A one-dimensional complex A₃B with contact forces

The real line holds three bosons A of mass 1 and charge −1 and one particle B of mass 3 and charge 6. H = Σpᵢ²/2mᵢ + Σgᵢⱼδ(xᵢ − xⱼ) over six pairs (ħ = 1), with the charges' products g(AA) = 1 and g(AB) = −6. Is A₃B stable, and where is the bottom E of its spectrum?

Decimal bounds, including those on the margin of stability, are rounded outwards (lower ones down, upper ones up). Percentages come from the printed bounds.

A pair of reduced mass μ has the cusp exp(−κ|x|), with κ = −μg: κ(AA) = −1 × 1/2 = −1/2 and κ(AB) = 6 × 3/4 = 9/2. So AB is bound at −½ × 9/2 × 6 = −27/2.

Hall–Post: the internal kinetic energy is the sum of the pairs' relative ones with weights (mᵢ + mⱼ)/6, and each weight divides that pair's energy. Dropping the AA repulsion leaves E ≥ −3 × (27/2)/(2/3) = −243/4 = −60.7500.

Barta: E is at least the least Hψ/ψ of any positive ψ. The product ψ of the six cusps cancels every δ, and decays in each gap at the rate a = Σκ of the pairs spanning it. With vᵢ = −∂ᵢ ln ψ/mᵢ, the two orderings up to reflection have
ordering | a | v | Hψ/ψ = −Σ½mv² | probability
AAAB | 7/2, 8, 27/2 | −7/2, −9/2, −11/2, 9/2 | −49/8 − 81/8 − 121/8 − 243/8 = −247/4 | 7/34
AABA | 7/2, 8, 7/2 | −7/2, −9/2, 3/2, 7/2 | −49/8 − 81/8 − 27/8 − 49/8 = −103/4 | 27/34
The least value, in AAAB, proves E ≥ −247/4 = −61.7500. The probabilities go as 1/Πa, and averaging gives E ≤ −2255/68 ≤ −33.1617.

The v need not be a gradient. Squaring ∂ᵢ + mᵢvᵢ proves E ≥ −max Σ½mv² whenever the separation speeds of two neighbours, before and after their exchange, add up to at least −2g: −2 for AA and 12 for AB. The optimum rounds to this, with v reversed and negated in mirror images.
ordering | v | Σ½mv²
AAAB | −2.4, −3.4, −4.4, 3.39 | 35.57815
AABA | −3.87, −4.87, 1.13, 5.34 | 35.52005
In AABA, for instance, AA has 2 × (−1) = −2, AB has 6 + 6 = 12 with ABAA and BA has 4.21 + 7.79 = 12 with AAAB. Hence E ≥ −35.57815.

For an upper bound, let the rate in a gap depend freely on the two groups that it separates: a = 4.2 for A–A₂B, 12.2 for B–A₃ and 8.3 for A₂–AB.
ordering | probability | v | Σ½mv² | contacts Σga
AAAB | 0.2561 | −4.2, −4.1, −3.9, 61/15 | 49.64 | 4.2 + 8.3 − 73.2 = −60.7
AABA | 0.7439 | −4.2, −4.1, 41/30, 4.2 | 28.85 | 4.2 − 49.8 − 25.2 = −70.8
The unrounded entries give E ≤ −34.0424, and sums of 3, 8 and 24 such functions, with identical particles told apart and then symmetrized, give −34.4013, −34.5308 and −34.5661 (1.5 s).

Against E ≤ −34.5661, relative gaps are 76% for Hall–Post, 79% for Barta and 2.8% for the unrounded v, whose bound is −35.5401 (10 ms). Dropping the AA repulsion lowers that to −41.693. Uncertified, the optimum's multipliers (and the trial state) give probability 0.656 (0.713) to AABA and 0.344 (0.287) to AAAB, while ⟨δ⟩ is 1.78 (2.00) for AA and 4.25 (4.17) for AB.

The same bound on the fragments gives thresholds of at least −25.3380 for A + A₂B, −27/2 for A₂ + AB and 0 for B + A₃. So A₃B is stable, by at least 9.2281, or about 27% of |E|.